Three bosons in a triple well, in one dimension

Three bosons (ħ = m = 1) move in the continuum on the whole line, in the potential v(x) = −5 exp(−(x + 2.5)²/0.5625) − 4 exp(−(x + 0.5)²/0.5625) − 4 exp(−(x − 2.5)²/0.5625). They have the softened dipolar repulsion w(r) = 2/(r² + 0.5625)^(3/2). E is the lowest level, and E′ the second level.

Bounds, including those on v, orbital energies and Onsager's cost, are rounded outwards (lower ones down, upper ones up). Gaps come from the printed numbers.

Cutting the line at ±24 with Neumann conditions can only lower E, and v ≥ −0.001 outside. With one, two or three particles out there, their repulsion dropped and the rest bounded as below, the energy is at least −5.728 − 0.001 = −5.729, −3.297 − 2 × 0.001 = −3.299 or −3 × 0.001 = −0.003. So a lower bound for |x| < 24 holds on the whole line, up to −5.729.

Inside the cuts, orbitals 1 to 3 have energies of at least −3.297, −2.486, −2.440. Dropping w gives E ≥ −3 × 3.297 = −9.891.

Onsager: w is positive definite, so the three particles with countercharges 0.8, 0.6 and 0.6 at −2.5, −0.5 and 2.5 have energy ≥ 0, self-terms included. In place of their repulsion, v gains 0.8w(|x + 2.5|) + 0.6w(|x + 0.5|) + 0.6w(|x − 2.5|), at a cost of ½(3 + 0.8² + 0.6² + 0.6²)w(0) + 0.48w(2) + 0.36w(3) + 0.48w(5) ≤ 10.466. The new levels inside the cuts give E ≥ −3 × 0.562 − 10.466 = −12.152, worse than dropping w.

A preliminary trial state gives E ≤ −7.81. Bazley's inequality w ≥ P[P(w + c)⁻¹P]⁻¹P − c holds for any projection P and shift c > 0. If P keeps the orbital products with energy under the cutoff −7.81 + 3c, all others stay at or above −7.81, and a finite matrix gives the bound. Projected singly, the pairs in the orbitals (1,1,1), even or odd under exchange, would trade means for harmonic means:
pair | number | ⟨w⟩ | 1/⟨1/(w + 0.3)⟩ − 0.3
(1,1) even | 3 | 2.820 | 1.732
First order is about −9.891 + 3 × 2.820 ≈ −1.431. The cutoff −6.91 keeps eleven states and gives −7.905. The best trial state's main configurations in the first eight orbitals have these uncertified weights.
orbitals | energy | in that matrix's lowest state | in the best trial state
(1,2,2) | −3.297 − 2 × 2.486 = −8.269 | 0.2672 | 0.2646
(1,2,3) | −3.297 − 2.486 − 2.440 = −8.223 | 0.2507 | 0.2524
(1,3,3) | −3.297 − 2 × 2.440 = −8.177 | 0.2472 | 0.2371
(1,1,3) | −2 × 3.297 − 2.440 = −9.034 | 0.1401 | 0.1323
(1,1,2) | −2 × 3.297 − 2.486 = −9.080 | 0.0420 | 0.0401
(2,2,2) | −3 × 2.486 = −7.458 | 0.0221 | 0.0212
(2,3,3) | −2.486 − 2 × 2.440 = −7.366 | 0.0201 | 0.0195
all others | – | 0.0106 | 0.0328

Rayleigh–Ritz with walls at ±24 gives upper bounds, and gaps are relative to w's effect, 2.07.
c | cutoff | Neumann states | lower | upper | gap | time
0.3 | −6.91 | 11 | −7.91 | −7.72 | 9.2% | 40 ms
0.7 | −5.71 | 43 | −7.844 | −7.793 | 2.5% | 60 ms
1.5 | −3.31 | 229 | −7.8228 | −7.8191 | 0.18% | 0.16 s
2 | −1.81 | 839 | −7.8213 | −7.8201 | 0.058% | 0.53 s
So −7.8213 ≤ E ≤ −7.8201. The trial state has ⟨Σw⟩ ≈ 0.454 and largest natural occupations 1.285, 0.996, 0.715, 0.003, with 1.02, 0.98 and 1.00 particles nearest to x = −2.5, −0.5 and 2.5.

The same method encloses the other states.
state | bound without w (inside the cuts) | main orbitals and weight | lower | upper | minus E
second level | −9.080 | (1,1,3), 49% | −6.357 | −6.286 | [1.4631, 1.5353]
third level | −9.034 | (1,1,2), 51% | −5.907 | −5.834 | [1.9131, 1.9873]

Other repulsions give:
w | E | E′ − E
0.2/(r² + 0.5625)^(3/2) | [−9.1177, −9.1105] | [0.3402, 0.3508]
0.5/(r² + 0.5625)^(3/2) | [−8.429, −8.417] | [0.081, 0.112]
1/(r² + 0.5625)^(3/2) | [−8.1054, −8.0996] | [0.6186, 0.6904]
3/(r² + 0.5625)^(3/2) | [−7.6130, −7.6095] | [1.8895, 1.9130]